A particle in a convex quadrilateral

The vertices are A(0, 0), B(1, 0), C(2, 1) and D(1, 1). Bound the lowest eigenvalue λ of the continuum −∇² with hard walls.

Bounds are rounded outwards (lower ones down, upper ones up), and mean energies are rounded up. Gaps and errors come from the printed bounds.

Each side has a linear function d that vanishes on it, and a point's distance from it is d/|∇d|.

side | function | length | value at (1, 1/2) | length/distance
AB | d₁ = y | 1 | 1/2 | 2
BC | d₂ = y + 1 − x | √2 | 1/2 | 4
CD | d₃ = 1 − y | 1 | 1/2 | 2
DA | d₄ = x − y | √2 | 1/2 | 4

The area is S = 1, the perimeter P = 4.8284, and the last column adds up to Q = 12.000. As d₂ + d₄ = 1, the inradius is R ≤ 1/(√2 + √2) ≤ 0.3536. With j = 2.4048255… the first zero of J₀, the classical inequalities for convex regions give:

name | inequality | bound
Hersch | λ ≥ (π/2R)² | 19.73
Makai | λ ≥ (πP/4S)² | 14.38
Faber–Krahn | λ ≥ πj²/S | 18.16
Pólya–Szegő | λ ≤ j²Q/2S | 34.70
Pólya | λ ≤ (πP/2S)² | 57.53

Next, |∇ψ|² = (1/13)(2∂xψ + 3∂yψ)² + (1/13)(3∂xψ − 2∂yψ)². The longest chords in these directions are (1/3)×(2, 3) (between D and (1/3, 0)) and (1/5)×(3, −2) (between D and (8/5, 3/5)). On a chord t×v, the squared derivative along v costs at least π²/t², so λ ≥ π²(9/13 + 25/13) ≥ 25.81.

Barta's bound is the infimum of −∇²φ/φ for a positive φ. With φ = d₂ d₄ that ratio is

4/(d₂d₄).

Exact Bernstein coefficients on 36 triangles show it to be at least 15.9. At (1, 0.5), where d = (0.5, 0.5, 0.5, 0.5), it is 16.00. This bound is below Hersch's.

Crouzeix–Raviart elements prove λ₂ ≥ 44.4, so Temple's bound is mean − variance/(44.4 − mean). The trial states are d₁d₂d₃d₄ times a polynomial. The mean energy and variance below belong to the polynomial that is best for Temple, and Rayleigh's upper bound has its own.

degree | terms | mean | variance | Temple | Rayleigh | gap/Rayleigh | time
0 | 1 | 30.01 | 500 | no bound | 30.01 | – | 8 ms
1 | 3 | 30.01 | 500 | no bound | 30.01 | – | 10 ms
2 | 6 | 27.13 | 123.9 | 19.95 | 26.85 | 26% | 10 ms
4 | 15 | 26.65 | 66.3 | 22.91 | 26.54 | 14% | 20 ms
6 | 28 | 26.57 | 47.4 | 23.91 | 26.51 | 9.8% | 30 ms
8 | 45 | 26.54 | 36.7 | 24.48 | 26.4904 | 7.6% | 50 ms

Lehmann–Goerisch with 486 quintic finite-element functions gives 26.48325 ≤ λ ≤ 26.48335. Measured from the latter, Temple's error at degree 8 is about 280 times Rayleigh's. At D, with 135.0°, ψ grows as r^1.33, but these polynomials as r².